Gap of an XYZ ferromagnet at its factorizing field on the rectangular lattice

Spins ½ sit on the rectangular lattice (each site has 2 horizontal bonds and 2 vertical bonds). H sums a term h over the bonds: P + 3Q on horizontal bonds and (1/2)P + (3/2)Q on vertical bonds, where P projects on 2|↑↑⟩ − 3|↓↓⟩ and Q on the singlet. Bound the least nonzero level Δ in the limit of large tori.

All bounds are rounded outwards (lower ones down, upper ones up). The percentage width comes from the printed bounds.

In Pauli matrices, h = 1 − (51/52)XX′ − (27/52)YY′ − (1/2)ZZ′ − (5/52)(Z + Z′) on horizontal bonds and h = 1/2 − (51/104)XX′ − (27/104)YY′ − (1/4)ZZ′ − (5/104)(Z + Z′) on vertical bonds. The two uniform products of |↑⟩ ± (√6/3)|↓⟩ have zero energy, and overlap by 1/5 per site.

Upper bounds. Call one ground state's spin 0 and the orthogonal spin 1. Then h on horizontal bonds gives 01 the energy 51/26 and 11 the energy 1/13, with amplitude −27/26 for 01 ↔ 10 and −√6/13 for 01 ↔ 11; h on vertical bonds gives 01 the energy 51/52 and 11 the energy 1/26, with amplitude −27/52 for 01 ↔ 10 and −√6/26 for 01 ↔ 11. Waves of a few flips become orthogonal to both ground states on large tori. One flip spread evenly over all sites costs 2 × 12/13 + 2 × 6/13 = 36/13. The normalized uniform waves of one flip, two on horizontal bonds and two on vertical bonds have the matrix [[36/13,−2√6/13,−√6/13], [−2√6/13,103/13,0], [−√6/13,0,128/13]], whose lowest level gives Δ ≤ 2.74. Bloch waves of all configurations within 1, 2 moves of one flip (3, 13 per cell, 0.02 s) give 2.74, 2.73, and 98.9% of the best one's weight is on single flips. Allowing up to 5 moves gains nothing in the first 3 digits.

Lower bounds come from H² ≥ γH. In H², products of disjoint bonds are ≥ 0, and adjacent ones obey {h,h′} ≥ −c(h + h′), with c set by the worse parity sector of three spins:
horizontal then horizontal, on ↓↑↑, ↑↓↑, ↑↑↓, ↓↓↓: h + h′ = [[47,−39,0,−12], [−39,78,−39,0], [0,−39,47,−12], [−12,0,−12,36]]/26, {h,h′} = [[624,−1833,1665,−684], [−1833,3042,−1833,936], [1665,−1833,624,−684], [−684,936,−684,648]]/676, c = 0.8519 ≤ 0.852
horizontal then vertical, on ↓↑↑, ↑↓↑, ↑↑↓, ↓↓↓: h + h′ = [[86,−78,0,−12], [−78,117,−39,0], [0,−39,55,−24], [−12,0,−24,54]]/52, {h,h′} = [[624,−1833,1665,−684], [−1833,3042,−1833,936], [1665,−1833,624,−684], [−684,936,−684,648]]/1352, c = 0.6087 ≤ 0.609
vertical then vertical, on ↓↑↑, ↑↓↑, ↑↑↓, ↓↓↓: h + h′ = [[47,−39,0,−12], [−39,78,−39,0], [0,−39,47,−12], [−12,0,−12,36]]/52, {h,h′} = [[624,−1833,1665,−684], [−1833,3042,−1833,936], [1665,−1833,624,−684], [−684,936,−684,648]]/2704, c = 0.4259 ≤ 0.426
Also h ≤ h² ≤ 3h on horizontal bonds and (1/2)h ≤ h² ≤ (3/2)h on vertical bonds. So the weakest bonds, the horizontal ones, are left with γ = 1 − 4 × 0.609 − 2 × 0.852 ≈ −3.1, which proves nothing.

Knabe's argument squares the star of bonds at each site, which counts each adjacent pair once and each h² twice. The star of 4 has gap ≥ 0.776. Then the weakest bonds, the horizontal ones, are left with γ = 0.776 + 0.776 − 3 ≈ −1.4, which proves nothing.
The squares of bonds have gap ≥ 1.127 (a root of 338x³ − 3549x² + 8569x − 5634). Square each instead, correct the count of h², and pay c for the adjacent pairs left over. Then the weakest bonds, the horizontal ones, are left with γ = 2 × 1.127 − 3 − 2 × 0.852 ≈ −2.5, which proves nothing.

A semidefinite program instead splits H² − γH, sharing out its nearby products and each P and Q among clusters so that every cluster's operator is ≥ 0:
clusters added | shapes so far | unknown weights | Δ ≥ | seconds
three connected sites | 3 | 8 | fails (≈ −1.7) | 0.01
a site with its neighbours and all their mutual bonds | 4 | 15 | 0.569 | 0.03
loops of 4 sites | 5 | 22 | 1.39 | 0.07
all connected sets of 4 | 13 | 76 | 1.54 | 0.1
all connected sets of 5 | 33 | 324 | 2.08 | 0.4
two loops with a common bond, up to 7 sites | 35 | 352 | 2.51 | 0.5
Without the products of disjoint bonds, the last row would give 0.607.

So 2.51 ≤ Δ ≤ 2.73, a width of 8.1% of the upper bound.